Bounds from closed walks for the mass-imbalanced Hubbard model on the Laves graph at n = 1

Spin-½ electrons move on an infinite three-dimensional lattice with sites A, B, C and D in each cell. Each cell's bonds, with the far end's cell offset in brackets, are A–B, A–C, A–D, B–C(1,0,0), C–D(0,1,0), D–B(0,0,1). Each site has three bonds.

  H = Σ_bonds [−t↑ T↑_ij − t↓ T↓_ij] + Σ_sites U d_i,

with T↑_ij = c†_i↑ c_j↑ + h.c., T↓_ij = c†_i↓ c_j↓ + h.c., n_i = n_i↑ + n_i↓ and d_i = n_i↑ n_i↓. Here t↑ = 1, t↓ = 0.2 and U = 8. There is n = 1 electron per site, with any magnetization, and e is the ground-state energy per site. What do closed walks prove about e and ⟨d⟩?

Bounds are rounded outwards (lower ones down, upper ones up), and a tiny safety margin can shift even round values. Gaps come from the printed bounds, as does the percentage after “at least”, which is rounded down.

The Langer–Mattis bound. The lattice is bipartite, so averaging over particle–hole conjugation makes every ⟨n_iσ⟩ = ½. Then b_iσ = (2n_i,−σ − 1)c_iσ has {b, b†} = 1 and ⟨{c, b†}⟩ = 0, so c and b obey Pauli's principle as two orbitals would. Since d = (c†b + b†c)/4 + n_σ/2, H is quadratic in them apart from U/4 per site, and a level ε of the spin-up hopping matrix gives the block [[ε, 5/3], [5/3, 0]] for spin up and 0.2 times that for spin down, with U shared in the ratio of the hoppings. Filling the negative levels gives
  e ≥ 2 − avg √(0.36ε² + 4),
where avg is the mean over that matrix's spectrum. Freezing the down spins on either sublattice, with equal probability, puts the up spins in a staggered potential ±4, so
  e ≤ 2 − avg √(0.25ε² + 4).

At wave vector k the levels solve ε⁴ − 6ε² + (2 cos k₁ + 2 cos k₂ + 2 cos k₃ + 2 cos(k₁ + k₂ + k₃))ε + 3 − 2 cos(k₁ + k₂) − 2 cos(k₁ + k₃) − 2 cos(k₂ + k₃) = 0. Let w count the walks of j steps to each site. Then Σw², averaged over the start, is M_2j = avg ε^2j.
  From A (and likewise B, C and D), by j:
    1: 1 on B, C, D. Σw² = 3.
    2: 3 on A; 1 on B(−1,0,0), C(0,−1,0), D(0,0,−1), B(0,0,1), D(0,1,0), C(1,0,0). Σw² = 15.
    3: 5 on B, C, D; 1 on B(−1,−1,0), D(−1,0,−1), A(−1,0,0), C(0,−1,−1), A(0,−1,0), A(0,0,−1), A(0,0,1), A(0,1,0), B(0,1,1), A(1,0,0), C(1,0,1), D(1,1,0). Σw² = 87.
    4: 15 on A; 7 on 6 sites; 1 on 24 sites. Σw² = 543.
    5: 29 on 3 sites; 9 on 12 sites; 3 on A(−1,−1,−1), A(1,1,1); 2 on 9 sites; 1 on 24 sites. Σw² = 3573.
    6: 87 on A; 47 on 6 sites; 13 on 12 sites; 12 on 6 sites; 11 on 6 sites; 2 on 18 sites; 1 on 30 sites. Σw² = 24543.
So M_2 = 3, M_4 = 15, M_6 = 87, M_8 = 543, M_10 = 3573 and M_12 = 24543.

In x = ε², the square root has negative even derivatives and positive odd ones. So Gauss's quadrature overestimates its mean, and Radau's, with an extra node at x = 0, underestimates it.
  One Gauss node, at M_2: e ≥ 2 − √(0.36 × 3 + 4) ≥ −0.2539.
  One Radau node, at M_4/M_2 = 5 with weight M_2²/M_4 = 0.6: 2 − (0.4) × 2 − (0.6)√(0.25 × 5 + 4) gives e ≤ −0.1747.
More nodes are zeros of the orthogonal polynomials P_(j+1) = εP_j − a_j P_(j−1), with a_j = 3, 2, 2, 2, 3.25, 79/52. Each sum is of weight × square root, and its bound is certified from unrounded values.
  Gauss, to M_6: x² − 7x + 6 = 0 at 1.00000 and 6.00000; 0.60000 × 2.08806 + 0.40000 × 2.48193 ≈ 2.24561, so e ≥ −0.2457.
  Radau, to M_8: x² − 9x + 16 = 0 at 2.438447 and 6.561553; 0.250000 × 2.000000 + 0.465951 × 2.147001 + 0.284049 × 2.374950 ≈ 2.174999, so e ≤ −0.1749.
  Gauss, to M_10: 4x³ − 49x² + 155x − 78 = 0 at 0.61780, 4.31164 and 7.32056; 0.47123 × 2.05485 + 0.38620 × 2.35631 + 0.14257 × 2.57593 ≈ 2.24556, so e ≥ −0.2456.
  Radau, to M_12: 26x³ − 358x² + 1363x − 1139 = 0 at 1.15853, 4.91099 and 7.69971; 0.13872 × 2.00000 + 0.39664 × 2.07114 + 0.37190 × 2.28643 + 0.09274 × 2.43412 ≈ 2.17500, so e ≤ −0.1750.
Walks of 16, 24 or 32 steps give −0.2456 ≤ e ≤ −0.1750, in <0.1 s. By Radau's rule the lower formula is at most −0.2455.

Anderson's bound instead spreads one cell of H − μN over equivalent terms of an operator h on the sites B000 A100 B100 C100 D100 D110, numbered from 1, and takes its lowest level over all particle numbers. Sites are named by position, so B100 is site B of cell (1,0,0). The best weights, at μ = 3.97, round to
  h = −0.8(T↓_14 + T↓_23 + T↓_25 + T↓_46)/4 − 0.4 T↓_24 − 3.89(T↑_14 + T↑_23 + T↑_25 + T↑_46)/4 − 2.11 T↑_24 + 1.33(d_1 + d_3 + d_5 + d_6)/4 + 30.67(d_2 + d_4)/2 − 0.59(n_1 + n_3 + n_5 + n_6)/4 − 15.29(n_2 + n_4)/2.
With 0, 1, 2, … electrons the lowest levels are about 0.00, −9.95, −15.94, −16.32, −16.50, −16.61, −16.728, −16.57, −16.42, −16.21, −15.79, −9.75, 0.24. The proved minimum gives e ≥ [−16.7283 + 3.97 × 4]/4 ≥ −0.2121.
Below, U varies, and the best bounds' gap is relative to |upper bound|. The upper bound is the better of the frozen state and a staggered Fermi sea.
U | Langer–Mattis | cluster | upper bound | gap
2 | −0.5834 | −0.6389 | −0.4598 | 27%
4 | −0.4098 | −0.4049 | −0.3028 | 34%
8 | −0.2456 | −0.2121 | −0.1750 | 21%
16 | −0.1315 | −0.1057 | −0.0919 | 15%
32 | −0.0671 | −0.0524 | −0.0466 | 12%
The cluster is better at U = 4, 8, 16 and 32. At large U the two formulas tend to −2.16/|U| and −1.5/|U|.

At U = 8, a Hartree–Fock state in a doubled cell (local spins up to 0.48, hardly any net spin, densities that differ by up to 0.07 on equivalent sites) improves the upper bound to −0.1820, so at least 9% of the gap between the two 32-step bounds lies on the upper side. Thus −0.2121 ≤ e ≤ −0.1820. The lower bound comes from the cluster, as worked above. Since e is concave in U with slope ⟨d⟩, the chord to U = 16 gives ⟨d⟩ ≥ (−0.1057 + 0.1820)/8 ≥ 0.009, and that to U = 4 gives ⟨d⟩ ≤ (−0.1820 + 0.4049)/4 ≤ 0.056. Uncertified, the lower formula's slope is 0.026, and the best trial state has 0.020.